Is there a gap in a chain that penalizes one entangled pair state?

Each site of an infinite chain has the states |0⟩, |1⟩, |2⟩, |3⟩, and H = Σhᵢ, where hᵢ acts on 2 consecutive sites as P₁ + P₂, with orthogonal projectors on
P₁: |01⟩ + 3|10⟩ + 2|22⟩ + 3|33⟩
P₂: the span of |12⟩, |23⟩
Bound Δ, the infimum of the positive spectrum over all finite defects and domain walls between zero-energy states.

All bounds are rounded outwards (lower ones down, upper ones up). The percentage width comes from the printed bounds.

The moves conserve the count 2N(1) + N(2) + N(3). Up to period 3, the repeating patterns on which no term acts are 0, 1, 02, 03, 13, 002, 003, 032, 113 and 132.

Upper bounds. H maps a finite defect in such patterns only to other shapes and positions of it, and any positive level among these is at least Δ (z is the Bloch phase per step, tried at ±1). A search of hundreds of defects for low levels gave these examples:
- …000 1 000…, …000 22 000… and …000 33 000… form a closed class, which travels in steps of 1. On it 23H = [[10+3z+3z⁻¹,2+6z⁻¹,3+9z⁻¹], [2+6z,4,6], [3+9z,6,9]]. At z = −1 there are 2 zero modes, and the next level is 17/23.
- …111 0 111…, …111 22 111… and …111 33 111… form a closed class, which travels in steps of 1. On it 23H = [[10+3z+3z⁻¹,6+2z⁻¹,9+3z⁻¹], [6+2z,27,6], [9+3z,6,9]]. At z = −1 there is 1 zero mode, and the next level is (20 − √101)/23 ≤ 0.4327.
- …0202 2 2020…, …2020 1 0202…, …2020 01 2020…, …2020 33 2020…, …0202 10 0202… and …0202 33 0202… form a closed class, which travels in steps of 2. On it 23H = [[8,6+2z⁻¹,2,6,6,6], [6+2z,10,3,9,3z,3z], [2,3,24,3,0,0], [6,9,3,9,0,0], [6,3z⁻¹,0,0,9,9], [6,3z⁻¹,0,0,9,32]]. At z = 1 there are 2 zero modes, and the next level is at most 0.2980, a root of 529x⁴ − 2116x³ + 2895x² − 1558x + 259.
- …000 131 0202… reaches more than 1000 shapes. Keeping 3, 10, 40, 200, 1000 of them, always adding the narrowest neighbour (widths up to 4, 4, 5, 7, 12), and minimizing ⟨H²⟩/⟨H⟩, which ignores zero modes, gives Δ ≤ 1.01, 0.604, 0.361, 0.171, 0.171.

On 3 sites, h₁+h₂ splits the strings on which it acts into connected classes:
001 010 022 033 100 220 330: [[1,3,2,3,0,0,0], [3,10,6,9,3,2,3], [2,6,4,6,0,0,0], [3,9,6,9,0,0,0], [0,3,0,0,9,6,9], [0,2,0,0,6,4,6], [0,3,0,0,9,6,9]]/23, eigenvalues 0 (×5), 20/23, 26/23
011 101 110 122 133 221 331: [[1,3,0,0,0,2,3], [3,10,3,2,3,6,9], [0,3,9,6,9,0,0], [0,2,6,27,6,0,0], [0,3,9,6,9,0,0], [2,6,0,0,0,4,6], [3,9,0,0,0,6,9]]/23, characteristic polynomial x⁴(x − 1)(529x² − 1058x + 428), eigenvalues 0 (×4), (23 − √101)/23, 1, (23 + √101)/23
012 102 201 210 222 233 332: [[24,3,0,0,2,0,3], [3,9,0,0,6,0,9], [0,0,1,3,2,3,0], [0,0,3,9,6,9,0], [2,6,2,6,8,6,6], [0,0,3,9,6,32,0], [3,9,0,0,6,0,9]]/23, characteristic polynomial x³(529x⁴ − 2116x³ + 2928x² − 1624x + 292), eigenvalues 0 (×3), 0.348, 0.800, 1.20, 1.65
013 103 223 301 310 322 333: [[1,3,2,0,0,0,3], [3,9,6,0,0,0,9], [2,6,27,0,0,0,6], [0,0,0,1,3,2,3], [0,0,0,3,9,6,9], [0,0,0,2,6,4,6], [3,9,6,3,9,6,18]]/23, characteristic polynomial x⁴(x − 1)(529x² − 1058x + 356), eigenvalues 0 (×4), (23 − √173)/23, 1, (23 + √173)/23
023 (and 9 more with this spectrum): 1
123: 2

A short certificate, checked exactly, is M = 0.24{h₁,h₂} + 0.5{h₂,h₃} + 0.26{h₃,h₄} + 0.5{h₁,h₃} + 0.5{h₂,h₄} + {h₁,h₄} + ΣᵢΣ_P aᵢ(P) Pᵢ ≥ 0, where h = ΣP:
projector | a₁, a₂, a₃, a₄ | 1 − Σa
P₁ | 0.1, 0.35, 0.37, 0.14 | 0.04
P₂ | 0.12, 0.4, 0.35, 0.09 | 0.04
The anticommutators have total weight 1 at each distance up to 3, as in H², and farther terms commute and have products ≥ 0. So the translates of M add up to at most H² − 0.04H, and Δ ≥ 0.04.

Lower bounds. Let εₘ be the least nonzero level of m consecutive terms with open ends. Terms more than 1 apart commute, so their products are ≥ 0, and ‖h‖ ≤ 1. Squaring the block and adding its translates, as Knabe did, then gives Δ ≥ (mεₘ − 1)/(m − 1), which no length below makes positive. Gosset and Mozgunov's weights j(m + 1 − j) on the terms give (35/32)(ε₅ − 1/7) at m = 5. More flexibly, a semidefinite program makes Σᵢⱼhᵢhⱼ/(m − |i − j|) − γΣhᵢ/m + Y⊗1 − 1⊗Y ≥ 0 on the block, where Y acts on the excited states of m − 1 terms, within each class of strings that they connect. Over all translates Y cancels and only distant products are missing, so H² ≥ γH and Δ ≥ γ.
m | largest matrix | εₘ ≥ | in the class of | Gosset–Mozgunov | unknowns in Y | γ | seconds
2 | 7 | 0.3480 | 012 | none | 3 | fails (≈ −0.21) | 0.03
3 | 28 | 0.2280 | 0011 | none | 36 | 0.0484 | 0.2
4 | 58 | 0.1829 | 00112 | none | 426 | 0.100 | 1
5 | 232 | 0.1603 | 000111 | 0.0190 | 4936 | 0.111 | 33

What mattered at m = 4. Each version of that inequality is limited by a worst block state (uncertified), whose products at distance 0, 1, … add up to about the best γ, in units of its energy. With Y = 0 it has 12, 34, 37, 17% of its energy on successive terms, whereas Y forces equal shares.
version | % of its energy in the leading parts of h | products by distance | γ
Y = 0 | P₁: 55, P₂: 45 | 1.000, −1.117, 0.049, 0.001 | none
no products beyond distance 1 | P₁: 59, P₂: 41 | 1.000, −1.061 | none
full | P₁: 57, P₂: 43 | 1.000, −0.973, 0.068, 0.005 | 0.100

So 0.111 ≤ Δ ≤ 0.171, a width of 35% of the upper bound.